Four protons and five neutrons in the 0g9/2 shell with pairing and a hexadecapole force: bounds on the lowest T = 1/2 level

Four protons and five neutrons occupy one j = 9/2 orbit, a finite basis of 20 states, as in the simplest model of ⁸⁹Ru on a ⁸⁰Zr core. In MeV,
H = −1.5 n₀ − 0.6 n₁ − 0.02 n₂ + 0.4 n₃ + 0.41 n₄ + 0.02 n₅ − 0.38 n₆ − 0.26 n₇ + 0.43 n₈ − 0.13 n₉,
where n_J counts the pairs of angular momentum J = 0, …, 9 (isospin 1 for even J, 0 for odd). The pair energies are those of a hexadecapole–hexadecapole attraction, rounded, with a further 0.5 MeV of attraction for J = 0. Bound E, the lowest of the 1,548 levels with isospin T = 1/2 and any total spin I.

Bounds are rounded outwards (lower ones down, upper ones up), and the certificate's collected terms down. Gaps and percentages come from the printed numbers.

⟨H⟩ depends only on the mean n_J ≥ 0, so minimizing it under any conditions that every state obeys bounds E from below. There are 9·8/2 = 36 pairs, so E ≥ 36·(−1.5) = −54. Written as a sum over pairs, T² fixes Y = n₀ + n₂ + n₄ + n₆ + n₈ at T(T + 1)/2 + 3·9·7/8 = 24. These sum rules give −43.20, at n₀ = 24 and n₁ = 12.

The square of the rank-k multipole operator (k = 1, …, 9) can't be negative. Recoupled into pairs, it is G_k = 9 + 2 Σ R_k(J) n_J ≥ 0, with R_k(J) = −10(−1)^J{9/2 9/2 J; 9/2 9/2 k} (a 6j symbol). The isovector one (k ≥ 1) is G′_k = 27 + 2 (Σ_(J even) − 3 Σ_(J odd)) R_k(J) n_J ≥ 0. The SO(5) quasi-spin Casimir gives n₀ = [(9 − v)(17 − v)/4 + t(t + 1) − 3/4]/10 at seniority v and reduced isospin t. State counting allows (v, t) = (1, 1/2), (3, 3/2), (3, 1/2), (5, 5/2) and (5, 3/2), with n₀ = 16/5, 12/5, 21/10, 2 and 3/2, and four more, down to 0, so n₀ ≤ 16/5.

Of these 19 inequalities the minimum violates eight. Each step imposes the violated one that raises the bound most. Only the closest runners-up are named, and bounds come from the unrounded minima.
1. Imposing n₀ ≤ 16/5 gives E ≥ −19.91, at n₀ = 16/5, n₁ = 12 and n₆ = 104/5. In its place, G₃ (which was −57) would give −22.48, G₅ (which was −48) would give −22.76 and G₁ (which was −62) would give −24.78.
2. G₁ = 9 − (198 n₀ + 190 n₁ + 174 n₂ + 150 n₃ + 118 n₄ + 78 n₅ + 30 n₆ − 26 n₇ − 90 n₈ − 162 n₉)/99 is −26.7 there. Imposing G₁ ≥ 0 gives E ≥ −16.38, at n₀ = 16/5, n₁ ≈ 4.48, n₆ = 104/5 and n₉ ≈ 7.52. In its place, G′₉ (which was −39) would give −17.22, G₅ (which was −12) would give −17.48 and G′₂ (which was −50) would give −17.83.
3. G₇ = 9 − (43758 n₀ − 5746 n₁ − 21216 n₂ + 11424 n₃ + 11288 n₄ − 19176 n₅ + 12597 n₆ − 4603 n₇ + 927 n₈ − 81 n₉)/21879 is −8.17 there. Imposing G₇ ≥ 0 gives E ≥ −13.24, at n₀ = 16/5, n₁ ≈ 2.16, n₂ ≈ 5.68, n₆ ≈ 15.12 and n₉ ≈ 9.84. In its place, G′₂ (which was −35) would give −16.12.
4. G′₁ = 27 − (198 n₀ − 570 n₁ + 174 n₂ − 450 n₃ + 118 n₄ − 234 n₅ + 30 n₆ + 78 n₇ − 90 n₈ + 486 n₉)/99 is −29.8 there. Imposing G′₁ ≥ 0 gives E ≥ −12.55, at n₀ ≈ 0.913, n₁ ≈ 4.26, n₂ ≈ 3.22, n₆ ≈ 19.87 and n₉ ≈ 7.74. In its place, G₆ (which was −2.1) would give −13.19.
5. G₆ = 9 + (858 n₀ + 130 n₁ − 416 n₂ − 160 n₃ + 328 n₄ + 104 n₅ − 365 n₆ + 247 n₇ − 75 n₈ + 9 n₉)/429 is −7.75 there. Imposing G₆ ≥ 0 gives E ≥ −12.36, at n₀ ≈ 1.71, n₂ ≈ 2.93, n₆ ≈ 18.59, n₇ ≈ 11.02, n₈ ≈ 0.772 and n₉ ≈ 0.982. In its place, G′₂ (which was −34) would give −12.55.
6. G′₆ = 27 + (858 n₀ − 390 n₁ − 416 n₂ + 480 n₃ + 328 n₄ − 312 n₅ − 365 n₆ − 741 n₇ − 75 n₈ − 27 n₉)/429 is −7.5 there. Imposing G′₆ ≥ 0 gives E ≥ −12.12, at n₀ ≈ 2.14, n₁ ≈ 1.62, n₂ ≈ 3.26, n₆ ≈ 16.82, n₇ ≈ 6.84, n₈ ≈ 1.78 and n₉ ≈ 3.55. In its place, G₂ (which was −12) would give −12.13.
Now all 19 hold, and n₀ ≤ 16/5 is no longer tight. For a certificate, subtract the conditions with rounded multipliers, collect terms, and give all 36 pairs the lowest coefficient:
H ≥ H − 0.31 G₁ − 0.576 G₇ − 0.0458 G′₁ − 0.0743 G₆ − 0.0321 G′₆ − 0.564 (Y − 24)
≥ 2.7900 − 0.4132 n₀ − 0.4134 n₁ − 0.4141 n₂ + 0.9540 n₃ + 0.4859 n₄ − 0.3436 n₅ − 0.4141 n₆ − 0.4139 n₇ − 0.4145 n₈ − 0.4142 n₉
≥ 2.7900 − 36·0.4145 ≥ −12.14. The unrounded certificate, which isn't printed, proves the stronger −12.12.
Leaving out one group at a time, the linear program falls to −16.85 without the odd-rank G_k, to −12.73 without the G′_k and to −12.42 without the even-rank G_k, and can spare seniority.

Trial states in this sector bound E from above. The one of seniority 1, with n_J ≈ 3.20, 0.65, 2.36, 1.53, 4.25, 2.40, 6.15, 3.27, 8.04, 4.15, gives E ≤ −3.10. The best T = 1/2 vector in 3,067 determinants (0.1 s), with n_J ≈ 2.15, 1.09, 2.88, 0.76, 2.34, 2.05, 11.59, 3.87, 5.05, 4.23, gives E ≤ −6.41. The best vector's excess of 5.73 MeV over −12.14 comes from the certificate's terms (multiplier times value in the unrounded state), led by 0.9004·2.34 for n₄ (37%), 0.576·1.92 for G₇ (19%), 1.3685·0.764 for n₃ (18%), 0.0321·11.0 for G′₆ (6%) and 0.0743·4.41 for G₆ (6%).

For O of the form a†a†a† (T1) or a†a†a (T2), the three-body terms of O†O + OO† ≥ 0 cancel, which leaves 49 matrix conditions on the n_J, of size ≤ 10. Step 6 violates 32, above all T1 at rank 1/2 and isospin 1/2. That one implies −9 n₀ − 9 n₁ − 9 n₂ − 9 n₃ + 46 n₄ + 127 n₅ − 9 n₆ − 9 n₇ − 9 n₈ − 9 n₉ ≥ 0, where step 6 has −324, and this cut alone gives −11.84. With all 49, a minimum (uncertified) has n_J ≈ 2.50, 1.24, 2.86, 0.36, 1.76, 1.90, 12.90, 4.33, 3.99, 4.16.
conditions | E ≥ | gap | time
sum rules | −43.20 | 480% | <1 ms
linear program | −12.12 | 74% | 3 ms
+ T1 | −9.22 | 37% | 40 ms
+ T2 | −8.50 | 27% | 0.1 s
Gaps to the upper bound are shares of the 7.67 MeV of binding below 1.26, the mean energy of all T = 1/2 states. So −8.50 ≤ E ≤ −6.41 MeV, with the lower bound from the T2 row, whose own certificate isn't printed.

With four protons, other numbers of neutrons and the least isospin that each allows, the two lower bounds and the upper one are:
neutrons | levels | linear program | + T1, T2 | E ≤
3 | 805 | −8.88 | −8.14 | −5.99
4 | 782 | −10.80 | −8.74 | −7.97
5 | 1,548 | −12.12 | −8.50 | −6.41
6 | 1,692 | −13.03 | −7.66 | −6.77
7 | 1,163 | −10.41 | −6.38 | −4.05
The second difference E(4) + E(6) − 2E(5) is therefore between −3.58 and 2.26 MeV. Its sign is left open.